Temple's bound for H₈⁷⁺ as a piece of the face-centred cubic lattice

Nuclei 1–8, each of charge 1, are fixed at (0,0,0), (0,0,2), (0,1,1), (1,0,1), (1,1,2), (1,2,1), (2,1,1) and (2,2,0), in units of 1.5/√2. An electron in ℝ³, at distances r₁, …, r₈ from them, has H = −½Δ − 1/r₁ − … − 1/r₈ in atomic units. We enclose its ground energy E from a trial function's mean ⟨H⟩ and variance σ².

Bounds are rounded outwards (lower ones down, upper ones up), and gaps come from the printed numbers. Each basis's ⟨H⟩ and Eckart's numerator are rounded up, and ρ and Eckart's denominator down.

The point group Cs makes the sites within {3,4} and {6,7} equivalent. The distances, which the sums use unrounded, are
site | to 1 | to 2 | to 3 | to 4 | to 5 | to 6 | to 7 | to 8 | others' charge/distance, summed | ⟨H⟩ in its 1s orbital
1 | 0 | 2.12 | 1.5 | 1.5 | 2.60 | 2.60 | 2.60 | 3 | 3.29 | −3.58
2 | 2.12 | 0 | 1.5 | 1.5 | 1.5 | 2.60 | 2.60 | 3.67 | 3.51 | −3.73
3 | 1.5 | 1.5 | 0 | 1.5 | 1.5 | 1.5 | 2.12 | 2.60 | 4.19 | −4.25
5 | 2.60 | 1.5 | 1.5 | 1.5 | 0 | 1.5 | 1.5 | 2.60 | 4.10 | −4.17
6 | 2.60 | 2.60 | 1.5 | 2.12 | 1.5 | 0 | 1.5 | 1.5 | 3.91 | −4.04
8 | 3 | 3.67 | 2.60 | 2.60 | 2.60 | 1.5 | 1.5 | 0 | 3.09 | −3.40

The ground state has no node, so the group leaves it unchanged, and all trial functions below are invariant too. If ρ is at most the next level of that symmetry, then ⟨(H−E)(H−ρ)⟩ ≥ 0, so E ≥ ⟨H⟩ − σ²/(ρ − ⟨H⟩) once ⟨H⟩ < ρ. Birman–Schwinger with N Sturmian shells on each of the 8 sites and a bounded tail certifies these floors under the first three such levels:
N | lowest | second | third | time
2 | −6.13 | −5.79 | −5.63 | 70 ms
4 | −5.18 | −4.30 | −3.97 | 0.1 s
6 | −5.14 | −4.20 | −3.87 | 0.3 s
8 | −5.13 | −4.19 | −3.85 | 1.6 s
9 | −5.122 | −4.182 | −3.847 | 3.1 s
So take ρ = −4.19.

As a first trial function u, add up
−e^(−0.25r₁²) + 3e^(−2r₁²);
−e^(−0.25r₂²) + 5e^(−2r₂²);
3e^(−0.25rᵢ²) + 10e^(−2rᵢ²) for i = 3,4;
e^(−0.25r₅²) + 10e^(−2r₅²);
7e^(−2rᵢ²) for i = 6,7;
e^(−2r₈²).
With T = −½Δ and V = T − H, normalized u has ⟨T⟩ = 0.810, ⟨V⟩ = 5.677, ‖Tu‖² = 2.57, 2⟨Tu,Vu⟩ = 12.12 and ⟨V²⟩ = 34.82. So ⟨H⟩ is in [−4.867, −4.866] and σ² = ‖Hu‖² − ⟨H⟩² ≈ 2.57 − 12.12 + 34.82 − 23.68, from unrounded integrals, is at most 1.59, which gives E ≥ −4.867 − 1.59/0.676 ≥ −7.22.

Now give each site Gaussians with exponents 0.05×2.5ʲ, j = 0–31 for s, 1–10 for p, 1–6 for d and 2–4 for f, and keep their combinations of that symmetry; the interval integrals take 80 s. Temple uses the Ritz vector, and Lehmann's bound is Temple's maximized over the basis, which grows in j or in angular momentum, whichever gives the smaller σ². The split is the percentage of σ² within 0.08 of a site, from 0.08 to 0.8, and beyond 0.8 (uncertified).
basis | size | ⟨H⟩ | σ² ≤ | split | Temple | Lehmann | its gap/(−E)
s, j≤3 | 24 | −4.996 | 1.15 | 30/50/20 | −6.43 | −6.35 | 26%
s, j≤6 | 42 | −5.035 | 0.697 | 48/27/25 | −5.86 | −5.79 | 15%
sp, j≤6 | 126 | −5.115 | 0.371 | 84/14/2 | −5.52 | −5.50 | 7.5%
sp, j≤10 | 206 | −5.1166 | 0.0812 | 80/11/9 | −5.205 | −5.200 | 1.6%
sp, j≤15 | 236 | −5.1166 | 0.0231 | 33/36/31 | −5.142 | −5.137 | 0.40%
spd, j≤15 | 368 | −5.11823 | 0.00729 | 94/3/3 | −5.1261 | −5.1259 | 0.15%
spd, j≤20 | 398 | −5.11823 | 0.00115 | 61/19/20 | −5.1195 | −5.1194 | 0.023%
spd, j≤25 | 428 | −5.118238 | 0.000526 | 16/41/43 | −5.11881 | −5.11871 | 0.0092%
spdf, j≤25 | 518 | −5.1182645 | 9.81×10⁻⁵ | 75/15/10 | −5.118371 | −5.118365 | 0.0020%
spdf, j≤31 | 554 | −5.1182645 | 3.24×10⁻⁵ | 25/45/30 | −5.118300 | −5.118295 | 0.00060%
In the last row Temple's bound is 3.24×10⁻⁵/0.928 ≈ 3.5×10⁻⁵ under ⟨H⟩, and beats the Sturmian floor −5.122.

Raising the top exponent from 46566 to 4.5×10⁶ divides σ² by 6.3 and lifts Temple's bound by 0.0066, while the unrounded ⟨H⟩ moves by 6×10⁻⁹. A missing cusp costs variance in proportion to (charge × ψ)² at the site. The best ψ has |ψ| = 0.14 at {1}, |ψ| = 0.21 at {2}, |ψ| = 0.44 at {3,4}, |ψ| = 0.42 at {5}, |ψ| = 0.30 at {6,7} and |ψ| = 0.081 at {8}, which, counting every site, predicts shares of 2%, 5%, 48%, 22%, 22% and 1%; within 0.08 of the sites, the row spd, j≤15 has 2%, 6%, 47%, 22%, 22% and 1% (rounded to total 100%).

Leaving out some of the 554 functions moves the two unrounded bounds as follows:
left out | ⟨H⟩ rises by | Lehmann falls by
j>10 | 5.2×10⁻⁶ | 0.069
exponents up to 0.125 | 7.3×10⁻⁸ | 8.1×10⁻⁷
p | 0.00089 | 0.018
d | 0.00035 | 0.0036
f | 2.6×10⁻⁵ | 0.00034
those on {1} | 0.00073 | 0.0038
those on {2} | 0.0014 | 0.0051
those on {3,4} | 0.014 | 0.042
those on {5} | 0.0049 | 0.076
those on {6,7} | 0.0071 | 0.0090
those on {8} | 0.00028 | 0.0011

The second level's floor from N = 2, −5.79, is under E itself and can't serve as ρ. With ρ = −4.3 from N = 4, Temple's last gap would be 4.0×10⁻⁵ in place of 3.5×10⁻⁵. Lehmann's method with two levels under ρ = −3.85 gives E ≥ −5.118287. Its floor for the second level of this symmetry, with the second Ritz value, puts that level in [−4.17517, −4.17504], which is [0.94309, 0.94325] above E. By Eckart's inequality, at most (⟨H⟩ − E)/(ρ − E) ≤ 2.3×10⁻⁵/0.928 ≤ 2.5×10⁻⁵ of the last Ritz vector's squared norm lies outside the true state. Altogether −5.118287 ≤ E ≤ −5.1182645.